Moment hierarchy for the mixed-spin (1/2, 1) Heisenberg model on a bond-depleted simple cubic lattice, J = (0.5, 1, 1)

Spins 1/2 (A and B sites) and 1 (C sites) sit on an infinite simple cubic lattice with 1/6 of its bonds removed. Its 3D cell has eight sites (A1, A2, B1 to B4, C1, C2), and C1(0,0,1) is C1 shifted by (0,0,1) cells. Each cell's 20 bonds form three symmetry classes:
class 1, J₁ = 0.5: B1–C1, B1–C1(0,0,1), B2–C1, B2–C1(0,1,0), B3–C2, B3–C2(0,−1,0), B4–C2, B4–C2(0,0,−1) (making sheets)
class 2, J₂ = 1: A1–B1, A1–B1(0,1,0), A1–B2, A1–B2(0,0,1), A2–B3, A2–B3(0,0,−1), A2–B4, A2–B4(0,−1,0) (making sheets)
class 3, J₃ = 1: A1–B3, A1–B4(−1,0,0), A2–B1(1,0,0), A2–B2 (making three-site paths)
H = Σ J Sᵢ·Sⱼ counts each bond once, with ħ = 1. Bound the ground-state energy per site, e.

Bounds and proved ranges are rounded outwards (lower ends down, upper ends up). Gaps and percentages come from the printed numbers.

Let c₁, c₂, c₃ be the means of ⟨S·S⟩ over each class. Then e = 0.5 c₁ + c₂ + 0.5 c₃. Squares give a first bound. Their four-spin terms cancel by S×S = iS, and an unbonded pair is given its extreme S·S.
Let S be A1's spin, and L₂ the sum over B1, B1(0,1,0), B2, B2(0,0,1) and L₃ the sum over B3, B4(−1,0,0). For U = −4S − 0.5 L₂ − 0.5 L₃ + iS×(L₂ + L₃) and V = 2 + S·(L₂ + L₃),
  0 ≤ U†·U + V² = 16 + 14S·L₂ + 14S·L₃ + L₂² + 2L₂·L₃ + L₃².
On average S·L₂ = 4c₂, S·L₃ = 2c₃, L₂² ≤ 6, L₂·L₃ ≤ 2 and L₃² ≤ 2, so 56c₂ + 28c₃ ≥ −28.
Let S be B1's spin, and L₁ the sum over C1, C1(0,0,1), L₂ the sum over A1, A1(0,−1,0) and L₃ the spin of A2(−1,0,0). For U = −4.2 S − 0.4 L₁ − 0.5 L₂ − 0.5 L₃ + iS×(0.9 L₁ + L₂ + L₃) and V = 2.1 + S·(0.9 L₁ + L₂ + L₃),
  0 ≤ U†·U + V² = 17.64 + 13.17 S·L₁ + 14.8 S·L₂ + 14.8 S·L₃ + 0.7675 L₁² + 1.75 L₁·L₂ + 1.75 L₁·L₃ + L₂² + 2L₂·L₃ + L₃².
On average S·L₁ = 2c₁, S·L₂ = 2c₂, S·L₃ = c₃, L₁² ≤ 6, L₁·L₂ ≤ 2, L₁·L₃ ≤ 1, L₂² ≤ 2, L₂·L₃ ≤ 0.5 and L₃² = 0.75, so 26.34 c₁ + 29.6 c₂ + 14.8 c₃ ≥ −31.245.
Multiplying by 0.007824 and 0.01898 and adding gives e ≥ −0.81211 + R, with the remainder R = 0.00007 c₁ + 0.00005 c₂ + 0.00003 c₃ (rounded away from zero). Since c₁ ≥ −1, c₂ ≥ −3/4 and c₃ ≥ −3/4, R ≥ −0.00013. So e ≥ −0.8123.

Any state bounds e from above. These repeat a unit along the given cell vectors, perhaps with commuting or disjoint gates on top, so that interval arithmetic can evaluate them on the infinite lattice.
optimized unit | repeated by | e ≤
eight unentangled spins | (1,0,0) (0,1,0) (0,0,1) | −0.625 + 10⁻⁶
eight spins with 20 commuting gates exp(−iθSᶻSᶻ), one a bond, in local axes | (1,0,0) (0,1,0) (0,0,1) | −0.7371
one 14-site and one 10-site cluster | (1,0,0) (1,−1,3) (0,1,0) | −0.6916
one 14-site and one 10-site cluster joined by five 4-site and two 2-site gates | (1,0,0) (1,−1,3) (0,1,0) | −0.7297

The matrix ⟨P†Q⟩ over any list of operators is positive semidefinite in every state. A ground state averaged over symmetries keeps its energy, so entries can be equated under translations and 16 point operations, and many vanish or coincide by spin symmetries and time reversal. Optimizing over the remaining entries, or moments, is a semidefinite program, whose dual certificate is verified in interval arithmetic. Lists are centred on A1, B1 and C1, with 1 included, and reach is the sum of an operator's sites' distances from the centre, in bonds. For example, with A1, B1, B3 as sites 0 to 2, the matrix's real part, summed over components, includes
P \ Q | S₀ | S₁ | S₂ | iS₀×S₁ | iS₀×S₂
S₀ | 3/4 | c₂ | c₃ | −c₂ | −c₃
S₁ | c₂ | 3/4 | ⟨S₁·S₂⟩ | c₂ | 0
S₂ | c₃ | ⟨S₁·S₂⟩ | 3/4 | 0 | c₃
iS₀×S₁ | −c₂ | c₂ | 0 | 3/8 − (1/2)c₂ | (1/2)⟨S₁·S₂⟩
iS₀×S₂ | −c₃ | 0 | c₃ | (1/2)⟨S₁·S₂⟩ | 3/8 − (1/2)c₃

rung | operators added (how many at each centre) | moments | e ≥ | relative gap to −0.7371 | uncertified c₁, c₂, c₃ | seconds
1 | Sᵢ to reach 1 (7+6+5) | 14 | −1.7374 | 136% | −1.22, −0.75, −0.75 | <0.1
2 | Sᵢ to reach 3 (55+52+47) | 134 | −1.7374 | 136% | −1.22, −0.75, −0.75 | <0.1
3 | Sᵢ·Sⱼ on bonds to reach 3 (30+26+20) | 230 | −1.1012 | 49% | −0.77, −0.48, −0.48 | 0.1
4 | Sᵢ×Sⱼ on bonds to reach 3 (30+26+20) | 414 | −0.7963 | 8.0% | −0.63, −0.32, −0.32 | 0.2
5 | rank-2 SᵢSⱼ on bonds to reach 3 (30+26+20) | 414 | −0.7963 | 8.0% | −0.63, −0.32, −0.32 | 0.2
6 | products of spins two steps apart to reach 2 (93+75+54) | 1139 | −0.7696 | 4.4% | −0.61, −0.31, −0.31 | 1
7 | three-spin products to reach 2 (60+40+24) | 1359 | −0.7689 | 4.3% | −0.61, −0.31, −0.31 | 2
8 | Sᵢ×Sⱼ on bonds to reach 5 (86+80+68); three-spin products to reach 4 (188+148+104) | 4252 | −0.7643 | 3.7% | −0.60, −0.31, −0.31 | 31
Rank 2 is the symmetric traceless part of the tensor product, and pairs two steps apart get all three products. Three-spin products live on connected triples, as Sᵢ(Sⱼ·Sₖ) and Sᵢ·(Sⱼ×Sₖ). The levels of a two-arm star require 2c₁ ≥ −1.5, but rungs 1, 2 and 3 have −2.44, −2.44 and −1.54. Rung 4 has −1.26.

Starting from rung 7's −0.7689, each group of operators is either dropped or extended by one shell, and the extensions' gains were used to choose rung 8:
operators | e ≥ if dropped | next reach (how many) | moments | e ≥ if extended
Sᵢ | −0.7870 | 4 (109+106+101) | 2433 | −0.7670
Sᵢ·Sⱼ on bonds | −0.7698 | 5 (86+80+68) | 2005 | −0.7689
Sᵢ×Sⱼ on bonds | −0.7810 | 5 (86+80+68) | 2627 | −0.7665
rank-2 SᵢSⱼ on bonds | −0.7689 | not run | – | –
products of spins two steps apart | −0.7820 | not run | – | –
three-spin products | −0.7696 | 3 (156+124+88) | 2091 | −0.7669
Dropping Sᵢ costs most, 0.0181 or 57% of that rung's gap. Of the extensions that were run, that of Sᵢ×Sⱼ on bonds gains most, 0.0024 or 7.5% of that rung's gap. Adding Sᵢ·Sⱼ on bonds gained 0.6362 at first, but only 0.0009 of that is lost by dropping them now.

Rung 8 raises the −0.8123 worked out above to −0.7643, with a separate certificate that isn't printed. So −0.7643 ≤ e ≤ −0.7371, which is 0.1121 to 0.1393 below the unentangled state's −0.625. Quantum Monte Carlo on 1152 sites at temperature 1/20 gives an uncertified −0.7503 ± 0.0002, 51% of the way from the lower bound to the upper. Minimizing and maximizing a mean under rung 7 and e ≤ −0.7371 bounds it too.
symmetry-averaged mean | rung 8, uncertified | best trial state | proved range
c₁ | −0.604 | −0.582 | −0.666 to −0.502
c₂ | −0.309 | −0.297 | −0.355 to −0.231
c₃ | −0.306 | −0.297 | −0.414 to −0.173
S·S on A1–A2 (2 steps) | 0.211 | not run | ≥ 0.086
S·S on A1–C1 (2 steps) | 0.447 | not run | 0.294 to 0.496
S·S on A1–B4 (3 steps) | −0.200 | not run | −0.291 to −0.039
S·S on A1–B1(1,0,0) (3 steps) | −0.200 | not run | not run
S·S on A1–C1(−1,1,0) (4 steps) | 0.436 | not run | not run

At other values of J₁, rung 7 and a state with commuting gates, its repeating unit and angles chosen afresh for each row, give these bounds, beside the rung's uncertified means:
J₁ | e ≥ | e ≤ | relative gap | c₁ | c₂ | c₃ | S·S on A1–A2
−0.1 | −0.5305 | −0.5131 | 3.4% | 0.44 | −0.32 | −0.33 | 0.20
0.1 | −0.5371 | −0.5156 | 4.2% | −0.53 | −0.32 | −0.32 | 0.20
0.3 | −0.6495 | −0.6228 | 4.3% | −0.58 | −0.32 | −0.32 | 0.21
0.7 | −0.8923 | −0.8551 | 4.4% | −0.62 | −0.31 | −0.30 | 0.22
0.9 | −1.0183 | −0.9752 | 4.4% | −0.63 | −0.30 | −0.29 | 0.22
1.3 | −1.2753 | −1.2193 | 4.6% | −0.65 | −0.29 | −0.28 | 0.23